Frustrating spins 1/2 on a 10-site fragment of the face-centred cubic lattice

All 10 sites have spin s = 1/2. H = Σ J Sᵢ·Sⱼ over 18 bonds:
J = 1 on 1–2, 1–3, 2–4, 2–6, 2–7, 3–5, 3–6, 3–8, 4–9, 5–9, 6–9, 6–10, 7–10, 8–10
J = x on 4–6, 5–6, 6–7, 6–8
As x rises from 0, bound the first point x* at which the ground state's total spin changes.

Bounds are rounded outwards (lower ones down, upper ones up), and the intercepts and slopes of the states' lines are rounded up. Percentages come from the printed bounds.

Write H = A + xB. For x ≤ 0, Lieb–Mattis applies to the sublattices {1,4…8} and {2,3,9,10}, of spins 6×1/2 = 3 and 4×1/2 = 2, so S = 1. Let E be the lowest energy with S = 1, and F that of the other 5 sectors. Certified diagonalization (<0.1 s) gives, at x = 0:
S | multiplets | energy ≥ | slope ⟨B⟩ ≤
0 | 42 | −4.549 | 0.363
1 | 90 | −5.253 | 0.901
2 | 75 | −4.001 | 0.884
3 | 35 | −2.153 | 0.830
4 | 9 | 0.275 | 0.654
The one sector left out has energy ≥ 3.499.

Split B into solvable pieces, with S(…) summing spins:
  S₆·S(4,5,7,8) ≥ −(1/2)×(2 + 1) = −1.5
So B ≥ −1.5. By Weyl, F ≥ −4.549 − 1.5x while E's state at x = 0 gives E ≤ −5.252 + 0.901x, so x* ≥ 0.703/2.401 ≥ 0.292.

E and F are concave, so they lie above their chords and below their states' lines ⟨A⟩ + x⟨B⟩. The spin holds while one of E's lines is under F's chords, and has changed once one of F's lines is under E's chords. A coarse scan first finds the spin changed at x = 1, so start there.
x = 1: E ≥ −4.53 with line −4.45 − 0.078x, and F ≥ −4.808 (S = 0) with line −3.486 − 1.321x.
  −5.252 + 0.901x minus F's chord is −0.703 at 0 and 0.457 at 1, so x* ≥ 1×0.703/1.16 ≥ 0.60.
  −3.486 − 1.321x minus E's chord is 1.767 at 0 and −0.277 at 1, so x* ≤ 1×1.767/2.044 ≤ 0.87.
x = 0.7: E ≥ −4.661 with line −5.162 + 0.718x, and F ≥ −4.428 (S = 0) with line −3.604 − 1.176x.
  [0, 0.7] is safe: at worst, at 0.7, −4.659 < −4.428.
  −5.162 + 0.718x minus F's chord is −0.2314 at 0.7 and 0.364 at 1, so x* ≥ 0.7 + 0.3×0.2314/0.5954 ≥ 0.816.
  −3.486 − 1.321x minus E's chord is 0.2503 at 0.7 and −0.277 at 1, so x* ≤ 0.7 + 0.3×0.2503/0.5273 ≤ 0.843.
x = 0.85: E ≥ −4.5666 with line −4.9858 + 0.4934x, and F ≥ −4.6127 (S = 0) with line −3.5298 − 1.2739x.
  −4.9858 + 0.4934x minus F's chord is −0.21242 at 0.7 and 0.04629 at 0.85, so x* ≥ 0.7 + 0.15×0.21242/0.25871 ≥ 0.8231.
  −3.5298 − 1.2739x minus E's chord is 0.23947 at 0.7 and −0.046015 at 0.85, so x* ≤ 0.7 + 0.15×0.23947/0.285485 ≤ 0.8259.
x = 0.825: E ≥ −4.5796 with line −5.0316 + 0.548x, and F ≥ −4.581 (S = 0) with line −3.5393 − 1.2625x.
  −5.0316 + 0.548x minus F's chord is −0.22 at 0.7 and 0.0015 at 0.825, so x* ≥ 0.7 + 0.125×0.22/0.2215 ≥ 0.8241.
  −3.5393 − 1.2625x minus E's chord is 0.23795 at 0.7 and −0.0012625 at 0.825, so x* ≤ 0.7 + 0.125×0.23795/0.2392125 ≤ 0.8244.

So 0.8241 ≤ x* ≤ 0.8244. The width is 0.036% of the lower end, and Weyl's bound reached 35% of that end. To first order in x, S = 0 would cross at (−4.549 + 5.253)/(0.901 − 0.363) ≈ 1.31. Classical spins start to cant near 0.667. Further diagonalization finds a ground state with S = 0 at x = 0.826, 1, 1.5, 2, 3, 5 and 10.